Temple's bound for an excited level of H₅⁴⁺ as a piece of the face-centred cubic lattice

Nuclei 1–5, each of charge 1, are fixed at (0,0,0), (0,1,1), (1,0,1), (1,2,1) and (2,1,1), in units of 2/√2. An electron in ℝ³, at distances r₁, …, r₅ from them, has H = −½Δ − 1/r₁ − … − 1/r₅ in atomic units. We enclose the lowest level E that transforms like x−y under Cs, about the centroid, from a trial function's mean ⟨H⟩ and variance σ².

Bounds are rounded outwards (lower ones down, upper ones up), and gaps come from the printed numbers. Each basis's ⟨H⟩ and Eckart's numerator are rounded up, and ρ and Eckart's denominator down.

The point group Cs makes the sites within {2,3} and {4,5} equivalent. The distances, which the sums use unrounded, are
site | to 1 | to 2 | to 3 | to 4 | to 5 | others' charge/distance, summed
1 | 0 | 2 | 2 | 3.46 | 3.46 | 1.58
2 | 2 | 0 | 2 | 2 | 2.83 | 1.85
4 | 3.46 | 2 | 2.83 | 0 | 2 | 1.64

All trial functions below have E's symmetry. If ρ is at most the next level of that symmetry, then ⟨(H−E)(H−ρ)⟩ ≥ 0, so E ≥ ⟨H⟩ − σ²/(ρ − ⟨H⟩) once ⟨H⟩ < ρ. Birman–Schwinger with N Sturmian shells on each of the 5 sites and a bounded tail certifies these floors under the first three such levels:
N | lowest | second | third | time
2 | −2.74 | −2.62 | −1.79 | 20 ms
4 | −2.08 | −1.66 | −1.18 | 20 ms
6 | −2.03 | −1.54 | −1.14 | 70 ms
8 | −2.02 | −1.52 | −1.13 | 0.2 s
11 | −2.011 | −1.510 | −1.127 | 2.4 s
So take ρ = −1.51.

As a first trial function u, add up
4e^(−0.2rᵢ²) + 10e^(−rᵢ²) + 3e^(−6rᵢ²) for i = 2, and its negative for i = 3;
2e^(−0.2rᵢ²) + 6e^(−rᵢ²) + 2e^(−6rᵢ²) for i = 4, and its negative for i = 5.
With T = −½Δ and V = T − H, normalized u has ⟨T⟩ = 0.975, ⟨V⟩ = 2.934, ‖Tu‖² = 2.164, 2⟨Tu,Vu⟩ = 8.212 and ⟨V²⟩ = 10.311. So ⟨H⟩ is in [−1.960, −1.959] and σ² = ‖Hu‖² − ⟨H⟩² ≈ 2.164 − 8.212 + 10.311 − 3.840, from unrounded integrals, is at most 0.424, which gives E ≥ −1.960 − 0.424/0.449 ≥ −2.91.

Now give each site Gaussians with exponents 0.02×2.5ʲ, j = 0–32 for s, 0–16 for p, 0–7 for d and 2–5 for f, and keep their combinations of that symmetry; the interval integrals take 8.8 s. Temple uses the Ritz vector, and Lehmann's bound is Temple's maximized over the basis, which grows in j or in angular momentum, whichever gives the smaller σ². The split is the percentage of σ² within 0.08 of a site, from 0.08 to 0.8, and beyond 0.8 (uncertified).
basis | size | ⟨H⟩ | σ² ≤ | split | Temple | Lehmann | its gap/(−E)
s, j≤4 | 10 | −1.950 | 0.574 | 37/52/11 | −3.26 | −3.00 | 52%
s, j≤7 | 16 | −1.983 | 0.304 | 75/16/9 | −2.63 | −2.51 | 26%
s, j≤11 | 24 | −1.984 | 0.0930 | 53/17/30 | −2.19 | −2.16 | 8.8%
s, j≤16 | 34 | −1.9848 | 0.0491 | 12/31/57 | −2.089 | −2.074 | 4.4%
sp, j≤16 | 153 | −2.0064 | 0.00773 | 63/15/22 | −2.022 | −2.021 | 0.73%
sp, j≤21 | 163 | −2.00647 | 0.00364 | 22/31/47 | −2.0139 | −2.0123 | 0.29%
spd, j≤21 | 259 | −2.00689 | 0.000679 | 74/9/17 | −2.0083 | −2.0082 | 0.065%
spd, j≤26 | 269 | −2.006890 | 0.000235 | 23/27/50 | −2.00737 | −2.00732 | 0.021%
spdf, j≤26 | 337 | −2.006904 | 6.50×10⁻⁵ | 77/8/15 | −2.00704 | −2.00703 | 0.0063%
spdf, j≤32 | 349 | −2.0069048 | 1.84×10⁻⁵ | 19/29/52 | −2.006942 | −2.006938 | 0.0017%
In the last row Temple's bound is 1.84×10⁻⁵/0.497 ≈ 3.7×10⁻⁵ under ⟨H⟩, and beats the Sturmian floor −2.011.

Raising the top exponent from 4.4×10⁸ to 1.1×10¹¹ divides σ² by 3.5 and lifts Temple's bound by 9.8×10⁻⁵, while the unrounded ⟨H⟩ moves by less than 10⁻⁹. A missing cusp costs variance in proportion to (charge × ψ)² at the site. The best ψ has |ψ| < 0.0001 at {1}, |ψ| = 0.45 at {2,3} and |ψ| = 0.30 at {4,5}, which, counting every site, predicts shares of <1%, 69% and 31%; within 0.08 of the sites, the row spdf, j≤26 has <1%, 70% and 30%.

Leaving out some of the 349 functions moves the two unrounded bounds as follows:
left out | ⟨H⟩ rises by | Lehmann falls by
j>11 | 3.7×10⁻⁶ | 0.088
exponents up to 0.05 | 1.8×10⁻⁷ | 7.3×10⁻⁷
p | 0.00059 | 0.0091
d | 0.00022 | 0.0029
f | 1.4×10⁻⁵ | 0.00028
those on {1} | 8.4×10⁻⁵ | 0.00092
those on {2,3} | 0.050 | 0.039
those on {4,5} | 0.019 | 0.010

The second level's floor from N = 2, −2.62, is under E itself and can't serve as ρ. With ρ = −1.66 from N = 4, Temple's last gap would be 5.3×10⁻⁵ in place of 3.7×10⁻⁵. Lehmann's method with two levels under ρ = −1.13 gives E ≥ −2.006924. Its floor for the second level of this symmetry, with the second Ritz value, puts that level in [−1.503399, −1.503365], which is [0.503505, 0.503559] above E. By Eckart's inequality, at most (⟨H⟩ − E)/(ρ − E) ≤ 2.0×10⁻⁵/0.496 ≤ 4.1×10⁻⁵ of the last Ritz vector's squared norm lies outside the true state. Altogether −2.006924 ≤ E ≤ −2.0069048.